Lowest level of a quantum-well structure with 250 meV barriers

In this cross-section the outer rectangles reach to infinity. The inner columns are 8, 8 and 4 nm wide, and the inner rows, from the top, 3 and 8 nm high.

  1    2    3   [4]   5
  6   [7]   8   [9] [10]
 11  [12] [13] [14]  15
 16   17  [18]  19   20

Brackets mark the well material, with V = 0 and effective mass m = 0.067. Elsewhere V = 250 meV and m = 0.092. Bound the lowest level E of −∇·c∇ + V in the plane, where c = (38.1/m) meV·nm², and its binding energy below the continuum of the quantum wells. Then bound the probabilities of some well-occupied rectangles.

Bounds, including those on the binding energy and probabilities, are rounded outwards (lower ones down, upper ones up). Gaps, binding energies and the probabilities' ranges come from the printed bounds.

In meV and nm, c = 568.7 in the well and 414.1 outside. Motion along any one column or row costs at least that line's one-dimensional lowest level ε.

line | well widths | ε ≥
column 1, 6, 11, 16 | no well | 250
column 2, 7, 12, 17 | 11 nm | 26.4
column 3, 8, 13, 18 | unbounded | 0
column 4, 9, 14, 19 | unbounded | 0
column 5, 10, 15, 20 | 3 nm | 125.4
row 1, 2, 3, 4, 5 | 4 nm | 96.2
row 6, 7, 8, 9, 10 | 8 nm and unbounded | 0
row 11, 12, 13, 14, 15 | 20 nm | 10.1
row 16, 17, 18, 19, 20 | 8 nm | 41.9

The outermost lines put the continuum's edge between 41.949 and 41.950. With ε as the potential along the other axis, and the smaller c throughout, the adiabatic bound is E ≥ 12.5 by columns and 22.4 by rows. Hard walls around an 8 nm strip give E ≤ 568.7×π²/64 ≤ 87.8, too high to show binding.

Hersch's method gives each shared border its own number p, and adds p∫ψ² over that border to the energy on one side and −p∫ψ² on the other, which changes nothing in total. Each rectangle then separates into intervals with these Robin coefficients at their ends (c∂ψ/∂n + pψ = 0), and E is at least the lowest rectangle's level. The table gives each interval's two coefficients and its ground state, with rounded constants and coordinates measured within the rectangle, and adds up the exact levels, each rounded down.

rectangle | x ends: ground state | y ends: ground state | level ≥
1 | (open, −220): exp(0.531x) | (−200, open): exp(−0.483y) | 250 − 116.9 − 96.6 = 36.5
2 | (220, 220): sin(0.274x + 0.48) | (−320, open): exp(−0.773y) | 250 + 31.0 − 247.3 = 33.7
3 | (−220, −225): cosh(0.552x − 2.0) | (−190, open): exp(−0.459y) | 250 − 126.1 − 87.2 = 36.7
4 | (225, 185): cos(0.379x − 0.81) | (−165, open): exp(−0.290y) | 81.6 − 47.9 = 33.7
5 | (−185, open): exp(−0.447x) | (−235, open): exp(−0.567y) | 250 − 82.7 − 133.4 = 33.9
6 | (open, −310): exp(0.749x) | (−45, 200): sin(0.228(3−y) + 0.44) | 250 − 232.1 + 21.5 = 39.4
7 | (310, 115): sin(0.235x + 0.41) | (−115, 320): sin(0.0684(3−y) + 0.12) | 31.2 + 2.6 = 33.8
8 | (−115, −100): cosh(0.310(8−x) − 1.0) | (−265, 190): cosh(0.644(3−y) + 0.89) | 250 − 40.0 − 172.0 = 38.0
9 | (100, 150): cos(0.307x − 0.52) | (−120, 165): sinh(0.180(3−y) + 0.72) | 53.6 − 18.4 = 35.2
10 | (−150, open): exp(−0.264x) | (50, 235): cos(0.363y − 0.24) | −39.6 + 74.8 = 35.2
11 | (open, −310): exp(0.749x) | (295, 45): sin(0.217y + 0.30) | 250 − 232.1 + 19.5 = 37.4
12 | (310, −30): sin(0.117x + 0.21) | (170, 115): cos(0.214y − 0.95) | 7.7 + 25.9 = 33.6
13 | (30, 70): cos(0.137x − 0.37) | (55, 265): sin(0.201(8−y) + 0.41) | 10.7 + 23.0 = 33.7
14 | (−70, 295): sin(0.151(4−x) + 0.28) | (115, 120): cos(0.200y − 0.79) | 12.9 + 22.8 = 35.7
15 | (−295, open): exp(−0.712x) | (160, −50): sinh(0.0893y + 0.24) | 250 − 210.2 − 3.4 = 36.4
16 | (open, −40): exp(0.0966x) | (open, −295): exp(0.712y) | 250 − 3.9 − 210.2 = 35.9
17 | (40, −245): cosh(0.592x + 0.16) | (open, −170): exp(0.410y) | 250 − 145.0 − 69.8 = 35.2
18 | (245, 275): sin(0.262(8−x) + 0.50) | (open, −55): exp(0.0967y) | 39.1 − 5.4 = 33.7
19 | (−275, 250): cosh(0.664(4−x) + 1.5) | (open, −115): exp(0.278y) | 250 − 182.8 − 32.0 = 35.2
20 | (−250, open): exp(−0.604x) | (open, −160): exp(0.386y) | 250 − 151.0 − 61.9 = 37.1

Hence E ≥ 33.6, set by rectangle 12. Subdividing tightens this. Each row below uses the optimal p on its grid for the lower bound, and Rayleigh–Ritz with piecewise biquadratic functions for the upper one. Those end in exponential tails.

parts per inner side | per open side | numbers p | lower | upper | gap/binding | time
1 | 1 | 31 | 33.99 | 38.60 | 76% | 9 ms
2 | 2 | 142 | 35.25 | 36.15 | 15% | 30 ms
4 | 4 | 604 | 35.70 | 35.93 | 3.8% | 80 ms
8 | 8 | 2488 | 35.848 | 35.907 | 0.98% | 0.4 s
16 | 17 | 10676 | 35.890 | 35.905 | 0.25% | 2.4 s

It binds by 6.044 to 6.060 meV (the table divides by the first), where the adiabatic bound allows 19.6 and the certificate 8.4.

Add a potential ±v where the ground state has probability P. As a trial state it gives E(±v) ≤ E ± vP, so with E ≤ 35.905, Hersch's lower bounds on E(+v) and E(−v) confine P.

place | v | E(+v) ≥ | E(−v) ≥ | proved range of P | best trial state
13 | 2 | 36.665 | 35.001 | 38.0% to 45.2% | 41.6%
18 | 2 | 36.370 | 35.263 | 23.2% to 32.1% | 27.6%
12 | 2 | 36.195 | 35.474 | 14.5% to 21.6% | 18.0%
14 | 5 | 36.134 | 35.531 | 4.5% to 7.5% | 6.0%
the barrier | 5 | 36.047 | 35.646 | 2.8% to 5.2% | 4.0%